The transverse-field Ising model on a ring of 13, at Γ = 1

With Pauli matrices on 13 sites, H = C − Γ Σ Xᵢ and C = Σ J ZᵢZⱼ over 13 bonds:
J = −1 on 1–2, 1–13, 2–3, 3–4, 4–5, 5–6, 6–7, 7–8, 8–9, 9–10, 10–11, 11–12, 12–13
Bound the lowest energy E₀.

Bounds are rounded outwards (lower ones down, upper ones up), and the values g(b) are rounded down before they are summed. Errors come from the printed bounds.

C is least, −13, in 2 configurations, such as all up. So −13 − 13×1 = −26 ≤ E₀ ≤ −13. Give each site half of its bonds' energy, of size at most ½Σ|J|. Xᵢ anticommutes with that, so E₀ ≥ −13×√(1² + 1²) ≥ −18.385.

No off-diagonal element is positive, so E₀ ≥ min Hψ/ψ over configurations, for any ψ > 0 (Barta). Take ψ = r^(C/2) with r = 0.636. If flipping site i raises C by 2bᵢ, then Hψ/ψ = Σ g(bᵢ) with g(b) = −b/2 − 0.636ᵇ, which is at least −1.405 at b = 2, −1 at 0, −1.473 at −2. The worst configuration at each value of C:
C | configurations | down spins of the worst | Hψ/ψ
−13 | 2 | {} | 13g(2) ≥ −18.265
−9 | 156 | {1} | 10g(2) + 2g(0) + g(−2) ≥ −17.523
−5 | 1430 | {1,3} | 8g(2) + 2g(0) + 3g(−2) ≥ −17.659
−1 | 3432 | {1,3,5} | 6g(2) + 2g(0) + 5g(−2) ≥ −17.795
3 | 2574 | {1,3,5,7} | 4g(2) + 2g(0) + 7g(−2) ≥ −17.931
7 | 572 | {1,3,5,7,9} | 2g(2) + 2g(0) + 9g(−2) ≥ −18.067
11 | 26 | {1,3,5,7,9,11} | 2g(0) + 11g(−2) ≥ −18.203
So Barta's bound is E₀ ≥ −18.265.

The eigenvector certifies −16.59246 ≤ E₀ ≤ −16.59245. It has mean X ≈ 0.64, and weight ≈ 0.24 on the 2 minima of C. Optimized Barta and Rayleigh bounds, with sizes counted after symmetry, and errors from that upper end relative to the 3.59245 that it gains below −13:
  log ψ ∝ C (1 parameter): −18.249 (46%) and −16.251 (9.5%)
  + ZᵢZⱼ at distance 2 (2 parameters): −17.272 (19%) and −16.462 (3.6%)
  + all ZᵢZⱼ (6 parameters): −16.894 (8.4%) and −16.569 (0.65%)
Minimizing ⟨H⟩ subject only to ⟨O†O⟩ ≥ 0 needs no enumeration. It gives −17.034 (12%; 19 moments) with O spanned by 1 and single Paulis, −17.034 (12%; 30 moments) with bond ZZ too and −16.683 (2.5%; 132 moments, 0.2 s) with all bond strings.

The two simple lower bounds at other fields, each retuned:
Γ | anticommutation ≥ | r | Barta ≥ | E₀ ≤
0.25 | −13.41 | 0.34 | −13.38 | −13.20
3 | −41.11 | 0.8471 | −40.99 | −40.09
10 | −130.65 | 0.9511 | −130.61 | −130.32